Staging in an intercalation compound, with V₃, V₄, V₅, V₆, W and μ

Each gallery of an infinite layered host is empty or full, n = 0 or 1, and full galleries must be at least 3 apart. The energy is the sum over i of w = V₃nᵢ₋₃nᵢ + V₄nᵢ₋₄nᵢ + V₅nᵢ₋₅nᵢ + V₆nᵢ₋₆nᵢ + Wnᵢ₋₆nᵢ₋₃nᵢ − μnᵢ. Bound the least energy per gallery, E₀, over all sequences, for (V₃, V₄, V₅, V₆, W, μ) = (−5, 6, 1, 5, 2, 16), (2, −1, −2, 1, 1, 3) and (−3, 2, 1, 2, 2, 2).

A sequence is a walk v → v′ on 13 states, the last six symbols, and w(x) is the cost of appending x, with × if that is forbidden. For any function u, u(v′) − u(v) telescopes, so E₀ ≥ min [w + u(v′) − u(v)] over all steps. Any cycle's mean cost is an upper bound, and the best u reaches the minimum mean cycle.

For (−5, 6, 1, 5, 2, 16), no step is cheaper than appending 1 to 000100, so E₀ ≥ −5 − 16 = −21. Let fₖ(v) = min [w + fₖ₋₁(v′)], with f₀ = 0, be the least cost of k steps from v.

v | w(0) | w(1) | f₁ | f₂ | f₃ | f₄ | f₅
000000 | 0 | −16 | −16 | −16 | −16 | −37 | −37
000001 | 0 | × | 0 | 0 | −21 | −21 | −21
000010 | 0 | × | 0 | −21 | −21 | −21 | −35
000100 | 0 | −21 | −21 | −21 | −21 | −35 | −35
001000 | 0 | −10 | −10 | −15 | −15 | −31 | −36
001001 | 0 | × | 0 | 0 | −14 | −14 | −15
010000 | 0 | −15 | −15 | −15 | −16 | −36 | −36
010001 | 0 | × | 0 | 0 | −21 | −21 | −21
010010 | 0 | × | 0 | −14 | −14 | −15 | −28
100000 | 0 | −11 | −11 | −16 | −16 | −32 | −37
100001 | 0 | × | 0 | 0 | −21 | −21 | −21
100010 | 0 | × | 0 | −21 | −21 | −21 | −35
100100 | 0 | −14 | −14 | −14 | −15 | −28 | −31

Cutting the walk into free pieces of k steps gives E₀ ≥ min fₖ/k = −21, −21/2, −7, −37/4, −37/5. Karp's algorithm finds the cycle (001), which gives E₀ ≤ −14/3, leaving gaps of 350%, 125%, 50%, 98%, 59%. Gaps are relative to the full range of the energy per gallery, from the minimum to the maximum mean cycle, 14/3. Take u = min [fₖ + (14/3)k] over k = 0 to 5. Then no excess Δ = w + u(v′) − u(v) + 14/3 is negative:

v | u | Δ(0) | Δ(1)
000000 | −55/3 | 14/3 | 0
000001 | −7 | 0 | ×
000010 | −35/3 | 0 | ×
000100 | −49/3 | 25/3 | 0
001000 | −38/3 | 0 | 1/3
001001 | 0 | 0 | ×
010000 | −52/3 | 25/3 | 0
010001 | −7 | 0 | ×
010010 | −14/3 | 0 | ×
100000 | −41/3 | 0 | 1/3
100001 | −7 | 0 | ×
100010 | −35/3 | 0 | ×
100100 | −28/3 | 4/3 | 0

Δ vanishes along 001001 → 010010 → 100100 → 001001, which repeats (001), which is stage 3, so E₀ = (V₃ + V₆ + W − μ)/3 = −14/3. No other cycle ties. A cheapest fault, …(001) 00001001 (001)…, pays 4/3 on 100100 → 001000. Now vary μ alone. As E₀ is concave, certificates at the crossings and limits (not shown) prove the whole table.

a ground state | E₀ | range
(0) | 0 | μ ≤ −5/2
(0000001001) | (−5 − 2μ)/10 | −5/2 ≤ μ ≤ 0
(00001001) | (−2 − μ)/4 | 0 ≤ μ ≤ 14
(001) | (2 − μ)/3 | μ ≥ 14

For (2, −1, −2, 1, 1, 3), no step is cheaper than appending 1 to 010000, so E₀ ≥ −2 − 3 = −5.

v | w(0) | w(1) | f₁ | f₂ | f₃ | f₄
000000 | 0 | −3 | −3 | −3 | −3 | −4
000001 | 0 | × | 0 | 0 | −1 | −4
000010 | 0 | × | 0 | −1 | −4 | −5
000100 | 0 | −1 | −1 | −4 | −5 | −5
001000 | 0 | −4 | −4 | −5 | −5 | −5
001001 | 0 | × | 0 | 0 | 0 | −4
010000 | 0 | −5 | −5 | −5 | −5 | −6
010001 | 0 | × | 0 | 0 | −1 | −4
010010 | 0 | × | 0 | 0 | −4 | −5
100000 | 0 | −2 | −2 | −3 | −3 | −3
100001 | 0 | × | 0 | 0 | −1 | −4
100010 | 0 | × | 0 | −1 | −4 | −5
100100 | 0 | 1 | 0 | −4 | −5 | −5

So E₀ ≥ min fₖ/k = −5, −5/2, −5/3, −3/2. Karp's algorithm finds the cycle (0001), which gives E₀ ≤ −1, leaving gaps of 300%, 113%, 50%, 38%. Gaps are relative to the full range, 4/3. Take u = min [fₖ + k] over k = 0 to 4. Then no excess Δ = w + u(v′) − u(v) + 1 is negative:

v | u | Δ(0) | Δ(1)
000000 | −2 | 1 | 0
000001 | 0 | 0 | ×
000010 | −1 | 0 | ×
000100 | −2 | 0 | 2
001000 | −3 | 0 | 0
001001 | 0 | 0 | ×
010000 | −4 | 4 | 0
010001 | 0 | 0 | ×
010010 | −1 | 0 | ×
100000 | −1 | 0 | 0
100001 | 0 | 0 | ×
100010 | −1 | 0 | ×
100100 | −2 | 0 | 4

Δ vanishes along 010001 → 100010 → 000100 → 001000 → 010001, which repeats (0001), which is stage 4, so E₀ = (V₄ − μ)/4 = −1. Other cycles, such as (00001), have no excess either. In all, 8 steps on 7 states lie on such cycles. The largest eigenvalue of their adjacency matrix is the root 1.1673 of x⁵ − x − 1, whose logarithm, 0.155, is the residual entropy per gallery. Now vary μ alone.

a ground state | E₀ | range
(0) | 0 | μ ≤ −2
(00001) | (−2 − μ)/5 | −2 ≤ μ ≤ 3
(0001) | (−1 − μ)/4 | 3 ≤ μ ≤ 11
(0001001) | (1 − 2μ)/7 | 11 ≤ μ ≤ 25
(001) | (4 − μ)/3 | μ ≥ 25

For (−3, 2, 1, 2, 2, 2), no step is cheaper than appending 1 to 000100, so E₀ ≥ −3 − 2 = −5.

v | w(0) | w(1) | f₁ | f₂ | f₃ | f₄ | f₅ | f₆ | f₇
000000 | 0 | −2 | −2 | −2 | −2 | −7 | −7 | −7 | −8
000001 | 0 | × | 0 | 0 | −5 | −5 | −5 | −6 | −6
000010 | 0 | × | 0 | −5 | −5 | −5 | −6 | −6 | −6
000100 | 0 | −5 | −5 | −5 | −5 | −6 | −6 | −6 | −7
001000 | 0 | 0 | 0 | −1 | −1 | −5 | −6 | −6 | −7
001001 | 0 | × | 0 | 0 | −1 | −1 | −1 | −2 | −5
010000 | 0 | −1 | −1 | −1 | −2 | −6 | −6 | −7 | −7
010001 | 0 | × | 0 | 0 | −5 | −5 | −5 | −6 | −6
010010 | 0 | × | 0 | −1 | −1 | −1 | −2 | −5 | −6
100000 | 0 | 0 | 0 | −2 | −2 | −5 | −7 | −7 | −7
100001 | 0 | × | 0 | 0 | −5 | −5 | −5 | −6 | −6
100010 | 0 | × | 0 | −5 | −5 | −5 | −6 | −6 | −6
100100 | 0 | −1 | −1 | −1 | −1 | −2 | −5 | −6 | −6

So E₀ ≥ min fₖ/k = −5, −5/2, −5/3, −7/4, −7/5, −7/6, −8/7. Karp's algorithm finds the cycle (00001001), which gives E₀ ≤ −3/4, leaving gaps of 567%, 233%, 122%, 133%, 87%, 56%, 52%. Gaps are relative to the full range, 3/4. Take u = min [fₖ + (3/4)k] over k = 0 to 7. Then no excess Δ = w + u(v′) − u(v) + 3/4 is negative:

v | u | Δ(0) | Δ(1)
000000 | −4 | 3/4 | 0
000001 | −11/4 | 0 | ×
000010 | −7/2 | 0 | ×
000100 | −17/4 | 11/4 | 0
001000 | −9/4 | 0 | 1/4
001001 | 0 | 0 | ×
010000 | −3 | 1/2 | 0
010001 | −11/4 | 0 | ×
010010 | −3/4 | 0 | ×
100000 | −13/4 | 0 | 5/4
100001 | −11/4 | 0 | ×
100010 | −7/2 | 0 | ×
100100 | −3/2 | 0 | 5/4

Δ vanishes along 001001 → 010010 → 100100 → 001000 → 010000 → 100001 → 000010 → 000100 → 001001, which repeats (00001001), with spacings 5 and 3, so E₀ = (V₃ + V₅ − 2μ)/8 = −3/4. No other cycle ties. A cheapest fault, …(00001001) 0001001 (00001001)…, pays 1/4 on 001000 → 010001. Now vary μ alone.

a ground state | E₀ | range
(0) | 0 | μ ≤ −3/2
(0000001001) | (−3 − 2μ)/10 | −3/2 ≤ μ ≤ 1
(00001001) | (−1 − μ)/4 | 1 ≤ μ ≤ 3
(0001001) | (−1 − 2μ)/7 | 3 ≤ μ ≤ 10
(001) | (1 − μ)/3 | μ ≥ 10